Casimir bounds for Cr₈V₄ as a cubane inside an eight-membered ring

Sites 1, 2, 3, 4, 6, 8, 10, 12 are Cr³⁺ (s = 3/2); sites 5, 7, 9, 11 are V⁴⁺ (s = 1/2). H = Σ J Sᵢ·Sⱼ over 26 bonds (model values, cm⁻¹):
J = 20 on the path 5–6–…–12, 1–5, 1–6, 1–12, 2–6, 2–7, 2–8, 3–8, 3–9, 3–10, 4–10, 4–11, 4–12, 5–12
J = 8 on 1–2, 1–3, 1–4, 2–3, 2–4, 3–4
Bound E₀, the lowest of its 1,048,576 energies, by splitting H into solvable pieces.

Bounds are rounded outwards (lower ones down, upper ones up). Gaps, the slack and its shares come from the printed numbers.

If H is a sum of pieces, E₀ is at least the sum of their lowest eigenvalues. S(A) sums the spins on the sites A, so S(A)² = Σ s(s+1) + 2Σ Sᵢ·Sⱼ. Two such spins of sizes a and b, coupled to c (written a ⊗ b → c), have S(A)·S(B) = [c(c+1) − a(a+1) − b(b+1)]/2. Images are under the 8 symmetries generated by (2 4)(6 12)(7 11)(8 10) and (1 2)(3 4)(5 7)(8 12)(9 11).

Minimizing each bond, E₀ ≥ −6×8×(3/2)×(3/2 + 1) − 12×20×(1/2)×(3/2 + 1) − 8×20×(3/2)×(3/2 + 1) = −1080. That would need S₁·S(2…6,12) = −5×3.75 − 1.25 = −20, below its minimum −13.5.

A star is a site with some of its neighbours. A linear program shares the couplings among stars:
  4 S₁·S(2…6,12) ≥ −4×(3/2)×(8 + 1) = −54; likewise S₂·S(1,3,4,6,7,8), S₃·S(1,2,4,8,9,10) and S₄·S(1,2,3,10,11,12)
  10 S₆·S(1,2,5,7) ≥ −10×(3/2)×(4 + 1) = −75; likewise S₈·S(2,3,7,9), S₁₀·S(3,4,9,11) and S₁₂·S(1,4,5,11)
  6 S₁·S(5,6,12) ≥ −6×(3/2)×(7/2 + 1) = −40.5; likewise S₂·S(6,7,8), S₃·S(8,9,10) and S₄·S(10,11,12)
  10 S₅·S(1,6,12) ≥ −10×(1/2)×(9/2 + 1) = −27.5; likewise S₇·S(2,6,8), S₉·S(3,8,10) and S₁₁·S(4,10,12)
Pairs in several pieces get their full J: 2×4 = 8 on 1–2, 1–3; 10 + 6 + 4 = 20 on 1–5, 1–6; 2×10 = 20 on 5–6 (and pairs equivalent by symmetry). So E₀ ≥ −4×54 − 4×75 − 4×40.5 − 4×27.5 = −788. No weights do better: ⟨Sᵢ·Sⱼ⟩ = −2.25 on 1–2, 1–3; −1 on 1–5; −2.875 on 1–6; −0.875 on 5–6 (and images) obeys all such inequalities at this energy. But it makes S(1,2,3,4)² = 15 + 2×(−6×2.25) = −12, below its minimum 0.

Adding triangles and tetrahedra:
  (10/3) S₁·S(3,6,12) ≥ −(10/3)×(3/2)×(9/2 + 1) = −55/2; likewise S₂·S(4,6,8), S₃·S(1,8,10) and S₄·S(2,10,12)
  (2/3) S(1,2,3,4)² ≥ 0
  (10/3) S(1,2,6)² ≥ (10/3)×(1/2)×(3/2) = 5/2; likewise S(1,4,12)², S(2,3,8)² and S(3,4,10)²
  5 S(1,5,6)² ≥ 5×(1/2)×(3/2) = 15/4 [8 images]
  10 S₅·S(6,12) ≥ −10×(1/2)×(3 + 1) = −20; likewise S₇·S(6,8), S₉·S(8,10) and S₁₁·S(10,12)
Pairs in several pieces get their full J: 20/3 + 4/3 = 8 on 1–2; 2×10/3 + 4/3 = 8 on 1–3; 2×10 = 20 on 1–5, 5–6; 10 + 20/3 + 10/3 = 20 on 1–6 (and pairs equivalent by symmetry). Subtract the squares' s(s+1) terms, (368/3)×(15/4) + 40×(3/4) = 490. So E₀ ≥ −4×55/2 + 4×5/2 + 8×15/4 − 4×20 − 490 = −640. Bicliques such as S(1,2)·S(3,4,6) gain nothing.

S(A)², S(B)² and S(A)·S(B) commute, so mixed pieces are solvable too, bonded or not:
  −1.5 S₅·S(2,4,6,7,11) + 0.25 S(2,4,6,7,11)² is least at 1/2 ⊗ 3/2 → 2: −1.5×0.75 + 0.25×3.75 = −0.1875 [8 images]
  −S(5,7)·S(1,2,3,4) + 0.25 S(1,2,3,4)² is least at 1 ⊗ 2 → 3: −2 + 0.25×6 = −0.5 [4 images]
  2 S₁·S(3,5,6,12) + 0.25 S(3,5,6,12)² is least at 3/2 ⊗ 5 → 7/2: 2×(−9) + 0.25×30 = −10.5 [4 images]
  15 S₆·S(1,2,5,7) + 3 S(1,2,5,7)² is least at 3/2 ⊗ 3 → 3/2: 15×(−6) + 3×12 = −54 [4 images]
  −S(1,6)·S(7,8) + 0.5 S(1,6)² + 0.25 S(7,8)² is least at 2 ⊗ 2 → 4: −4 + 0.5×6 + 0.25×6 = 0.5 [8 images]
  6 S₅·S(1,6,12) + 0.75 S(1,6,12)² is least at 1/2 ⊗ 3/2 → 1: 6×(−1.25) + 0.75×3.75 = −4.6875 [4 images]
  −0.5 S₁·S₉ ≥ −0.5×(3/2)×(1/2) = −0.375; likewise S₂·S₁₁, S₃·S₅ and S₄·S₇
  −0.5 S₅·S₈ ≥ −0.5×(1/2)×(3/2) = −0.375; likewise S₅·S₁₀, S₆·S₉, S₆·S₁₁, S₇·S₁₀, S₇·S₁₂, S₈·S₁₁ and S₉·S₁₂
  −2 S₅·S₉ ≥ −2×(1/2)×(1/2) = −0.5; likewise S₇·S₁₁
Pairs in several pieces get their full J: 6 + 4×0.5 = 8 on 1–2; 2×2 + 8×0.5 = 8 on 1–3; 3×6 + 2 + 4×0.5 − 2×1 = 20 on 1–5; 15 + 2 + 1.5 + 1 + 0.5 = 20 on 1–6; 6 − 3×1 − 2×1.5 = 0 on 1–7; 2×0.5 − 1 = 0 on 1–8; 5×0.5 − 0.5 − 2×1 = 0 on 1–9; 15 + 6 + 3×0.5 − 1 − 1.5 = 20 on 5–6; 6 − 4×1.5 = 0 on 5–7; 0.5 − 0.5 = 0 on 5–8; 4×0.5 − 2 = 0 on 5–9; 1.5 + 0.5 − 2×1 = 0 on 6–8 (and pairs equivalent by symmetry). Subtract the squares' s(s+1) terms, 31×0.75 + 56×3.75 = 233.25. So E₀ ≥ −8×0.1875 − 4×0.5 − 4×10.5 − 4×54 + 8×0.5 − 4×4.6875 − 4×0.375 − 8×0.375 − 2×0.5 − 233.25 = −515.

Any state's mean energy bounds E₀ from above. A collinear state with 6, 8, 10, 12 down frustrates 1–2, 1–3, 1–4, 1–5, 2–3, 2–4, 2–7, 3–4, 3–9, 4–11 and gives −8×45 − 8×15 + 4×15 + 6×18 = −312. In a coupled state Sᵢ acts as gᵢS(A) (projection theorem), with g = 1 at first. Joining A to B adds the energy K times the product S(A)·S(B), where K = Σ J gᵢgⱼ over the bonds between them:
  Align S(1,5) to 2: g = 1/4 for s = 1/2 and 3/4 for s = 3/2, inner bonds 20×0.75 = 15.
  Align S(2,11) to 2: g = 1/4 for s = 1/2 and 3/4 for s = 3/2.
  Align S(3,9) to 2: g = 1/4 for s = 1/2 and 3/4 for s = 3/2, inner bonds 20×0.75 = 15.
  Align S(4,7) to 2: g = 1/4 for s = 1/2 and 3/4 for s = 3/2.
  Align S(6,12) to 3: g = 1/2.
  Align S(8,10) to 3: g = 1/2.
  S(3,9) with S(8,10), 2 ⊗ 3 → 1: product (2 − 6 − 12)/2 = −8, K = 2×20×(1/2)×(3/4) + 2×20×(1/4)×(1/2) = 20, energy −160; g scales by (6 − 8)/2 = −1 and 2.
  S(1,5) with S(6,12), 2 ⊗ 3 → 1: product (2 − 6 − 12)/2 = −8, K = 2×20×(1/2)×(3/4) + 2×20×(1/4)×(1/2) = 20, energy −160; g scales by (6 − 8)/2 = −1 and 2.
  S(1,5,6,12) with S(3,8,9,10), 1 ⊗ 1 → 2: product (6 − 2 − 2)/2 = 1, K = 8×(−3/4)×(−3/4) = 4.5, energy 4.5; g scales by 1/2 and 1/2.
  S(1,3,5,6,8,9,10,12) with S(4,7), 2 ⊗ 2 → 2: product (6 − 6 − 6)/2 = −3, K = 2×8×(−3/8)×(3/4) + 2×20×(1/4)×(1/2) + 2×20×(1/2)×(3/4) = 15.5, energy −46.5; g scales by 1/2 and 1/2.
  S(1,3…10,12) with S(2,11), 2 ⊗ 2 → 0: product (0 − 6 − 6)/2 = −6, K = 2×8×(−3/16)×(3/4) + 8×(3/8)×(3/4) + 20×(1/4)×(3/8) + 2×20×(1/4)×(3/4) + 20×(1/8)×(3/4) + 2×20×(1/4)×(1/4) = 13.75, energy −82.5.
So E₀ ≤ 2×15 − 2×160 + 4.5 − 46.5 − 82.5 = −414.5, with S = 0.

method | certified E₀ | relative gap to −460.39
26 bonds | ≥ −1080.00 | 135%
+ 288 stars | ≥ −788.00 | 71%
+ 17 triangles and tetrahedra | ≥ −640.00 | 39%
+ 27 bicliques | ≥ −640.00 | 39%
46 pieces as above | ≥ −515.00 | 12%
best mixed pieces found on pairs, ≤ 6 connected sites, stars or bicliques (0.1 s) | ≥ −502.47 | 9.1%
SDP, ⟨O†O⟩ ≥ 0 for O linear in the spins (13 moments, <0.1 s) | ≥ −610.38 | 33%
SDP, O quadratic (292 moments, 0.2 s) | ≥ −476.83 | 3.6%
collinear | ≤ −312.00 | 32%
coupled | ≤ −414.50 | 10%
matrix-product state (80 multiplets kept, S = 0, 0.8 s) | ≤ −460.39 | 0

Uncertified ⟨Sᵢ·Sⱼ⟩, averaged over images, in the matrix-product state (coupled state in brackets): 0.47 (0.84) on 1–2, −1.56 (−0.56) on 1–3, 0.30 (0.09) on 1–5, −2.18 (−2.06) on 1–6, −0.79 (−0.69) on 5–6. The last split's slack, −460.39 + 515 = 54.61, divides among its pieces by how far their means in that state (from unrounded correlations) exceed their minima:
piece | mean | minimum | share with images
15 S₆·S(1,2,5,7) + 3 S(1,2,5,7)² | −50.35 | −54 | 27%
2 S₁·S(3,5,6,12) + 0.25 S(3,5,6,12)² | −8.2 | −10.5 | 17%
−1.5 S₅·S(2,4,6,7,11) + 0.25 S(2,4,6,7,11)² | 0.93 | −0.1875 | 16%
−S(1,6)·S(7,8) + 0.5 S(1,6)² + 0.25 S(7,8)² | 1.44 | 0.5 | 14%
−0.5 S₅·S₈ | 0.27 | −0.375 | 9%
−S(5,7)·S(1,2,3,4) + 0.25 S(1,2,3,4)² | 0.6 | −0.5 | 8%
6 S₅·S(1,6,12) + 0.75 S(1,6,12)² | −3.74 | −4.6875 | 7%
−0.5 S₁·S₉ | −0.16 | −0.375 | 2%
−2 S₅·S₉ | −0.36 | −0.5 | 1%
Rounding makes the shares total 101%.